Ground-state bootstrap of an anharmonic well in a magnetic field

A spinless particle of unit mass and charge moves in ℝ², with ħ = 1, in a uniform field B = 2 across the plane. H = ½(p − A)² + V, with A = ½B(−y, x) and
  V = 0.5x² + 0.25x⁴ + 0.5y² + 0.1y⁴ − 0.5y.
Bound the ground energy E₀ on both sides.

Bounds, including those on V and trial energies, are rounded outwards (lower ones down, upper ones up). Widths, growth factors and percentages come from the printed numbers, and keep two significant digits.

Expanded,
  H = 0.5p_x² + 0.5p_y² − xp_y + yp_x + 0.25x⁴ + 0.1y⁴ + x² + y² − 0.5y.
Means are averaged over the symmetry x → −x with complex conjugation. The equations of motion are
  i[H, x] = p_x + y
  i[H, y] = p_y − x
  i[H, p_x] = p_y − x³ − 2x
  i[H, p_y] = −p_x − 0.4y³ − 2y + 0.5
and stationarity gives
  O = x: ⟨p_x⟩ + ⟨y⟩ = 0
  O = p_y: −⟨p_x⟩ − 0.4⟨y³⟩ − 2⟨y⟩ + 0.5 = 0
  O = xy: ⟨xp_y⟩ + ⟨yp_x⟩ − ⟨x²⟩ + ⟨y²⟩ = 0
  O = xp_x: ⟨p_x²⟩ + ⟨xp_y⟩ + ⟨yp_x⟩ − ⟨x⁴⟩ − 2⟨x²⟩ = 0
  O = yp_y: ⟨p_y²⟩ − ⟨xp_y⟩ − ⟨yp_x⟩ − 0.4⟨y⁴⟩ − 2⟨y²⟩ + 0.5⟨y⟩ = 0
No operator lowers the ground energy, so ⟨O†[H, O]⟩ ≥ 0:
  O = x − iy: −⟨xp_y⟩ + ⟨yp_x⟩ + ⟨x²⟩ + ⟨y²⟩ + 1 ≥ 0
  O = p_x + ip_y: −⟨p_x²⟩ − ⟨p_y²⟩ + ⟨x³p_y⟩ − 0.4⟨y³p_x⟩ + 2⟨xp_y⟩ − 2⟨yp_x⟩ + 0.5⟨p_x⟩ + 1.5⟨x²⟩ + 0.6⟨y²⟩ + 2 ≥ 0
  O = p_x − ip_y: ⟨p_x²⟩ + ⟨p_y²⟩ − ⟨x³p_y⟩ + 0.4⟨y³p_x⟩ − 2⟨xp_y⟩ + 2⟨yp_x⟩ − 0.5⟨p_x⟩ + 1.5⟨x²⟩ + 0.6⟨y²⟩ + 2 ≥ 0
  O = p_x − ix: −⟨p_x²⟩ + ⟨xp_y⟩ − ⟨yp_x⟩ − ⟨x⁴⟩ − 0.5⟨x²⟩ + 1.5 ≥ 0
  O = p_y − iy: −⟨p_y²⟩ + ⟨xp_y⟩ − ⟨yp_x⟩ − 0.4⟨y⁴⟩ − 1.4⟨y²⟩ + 0.5⟨y⟩ + 1.5 ≥ 0

The lowest Landau level and V ≥ −0.12, which a sum of squares proves, give E₀ ≥ 0.88. With mixed moments, H equals 1.36 + v†Gv, where the positive pivots of G's Gaussian elimination show that it is a sum of squares:
  v = (ip_y, p_x, y², x², y, ix, 1), G = [0.5, 0.33, 0.046, 0, 0.722, −0.5, −0.156; 0.33, 0.5, 0, 0, 0.5, −0.762, 0; 0.046, 0, 0.1, 0, 0, 0, −0.0453; 0, 0, 0, 0.25, 0, 0, −0.0817; 0.722, 0.5, 0, 0, 1.0906, −0.759, −0.204; −0.5, −0.762, 0, 0, −0.759, 1.1634, −0.001; −0.156, 0, −0.0453, −0.0817, −0.204, −0.001, 0.124], pivots ≈ 0.50, 0.28, 0.093, 0.25, 0.0019, 0.0011, 0.0062
So E₀ ≥ 1.36.

By themselves, squares O†O with O above weight 2 add nothing, since their leading terms can't cancel. They count in the rows that impose both ⟨O†O⟩ ≥ 0 and ⟨O†[H, O]⟩ ≥ 0. The weights are 1 for x and y and 2 for each momentum. The table has the least and greatest ⟨H⟩ that the constraints allow, for all O up to a weight, from exactly checked semidefinite duals. The width between them is relative to E₀ − min V ≈ 1.55.

constraints | free moments | lower | upper | width | seconds
squares only | 16 | 1.367 | none | — | 0.02
both, weight 2 | 13 | 1.367 | 1.55 | 0.12 | 0.04
both, weight 3 | 27 | 1.43310 | 1.4363 | 0.0021 | 0.1
both, weight 4 | 43 | 1.43330312 | 1.433315 | 7.7×10⁻⁶ | 0.4
both, weight 5 | 70 | 1.43330359 | 1.43330361 | 1.3×10⁻⁸ | 2

A trial state with 46 oscillator states a mode gives E₀ ≤ 1.43330360. With constraints left out at weight 3, each bound's distance from the opposite end of the best interval, [1.43330359, 1.43330360], grows by the factor in brackets:

restriction | lower | upper
momenta appear in no product | 1.4301 (×16) | 1.55 (×39)
no O above weight 2 mixes variables | 1.43278 (×2.6) | 1.4373 (×1.3)
⟨O†[H, O]⟩ ≥ 0 only to weight 2, stationarity kept | 1.367 (×330) | 1.55 (×39)
⟨O†O⟩ only to weight 2 | 1.378 (×270) | 1.55 (×39)

With ⟨H⟩ at most the trial state's energy, the constraints bound other means, beside uncertified values.

mean of | certified at weight 3 | an optimum with squares only
L = xp_y − yp_x | [0.1256, 0.1268] | 0.12
x² + y² | [0.7378, 0.7390] | 0.78
y | [0.35134, 0.35209] | 0.35
x² − y² | [−0.1546, −0.1527] | −0.13
(x² + y²)² | [1.0497, 1.0560] | 0.77

The trial states (x + iy)ᵐ exp(−(x² + y²)/4v) have energies
  m = 0: 0.25/v + 2v + 1.05v² ≤ 1.528 at v = 0.31
  m = 1: 0.5/v − 1 + 4v + 3.15v² ≤ 2.150 at v = 0.29
At B = 0, weight 3 and a trial state put the ground energy in [1.09530, 1.09582], so the diamagnetic shift is in [0.337483, 0.338004]. Keeping the zero-field state adds B²⟨x² + y²⟩/8 ≈ 0.4328, which is 28% above the shift's upper bound. In other fields, at weight 3:

B | E₀ | ⟨xp_y − yp_x⟩
1 | [1.1865, 1.1918] | [0.0584, 0.0630]
3 | [1.7813, 1.7832] | [0.2028, 0.2072]
4 | [2.1879, 2.1890] | [0.2895, 0.2933]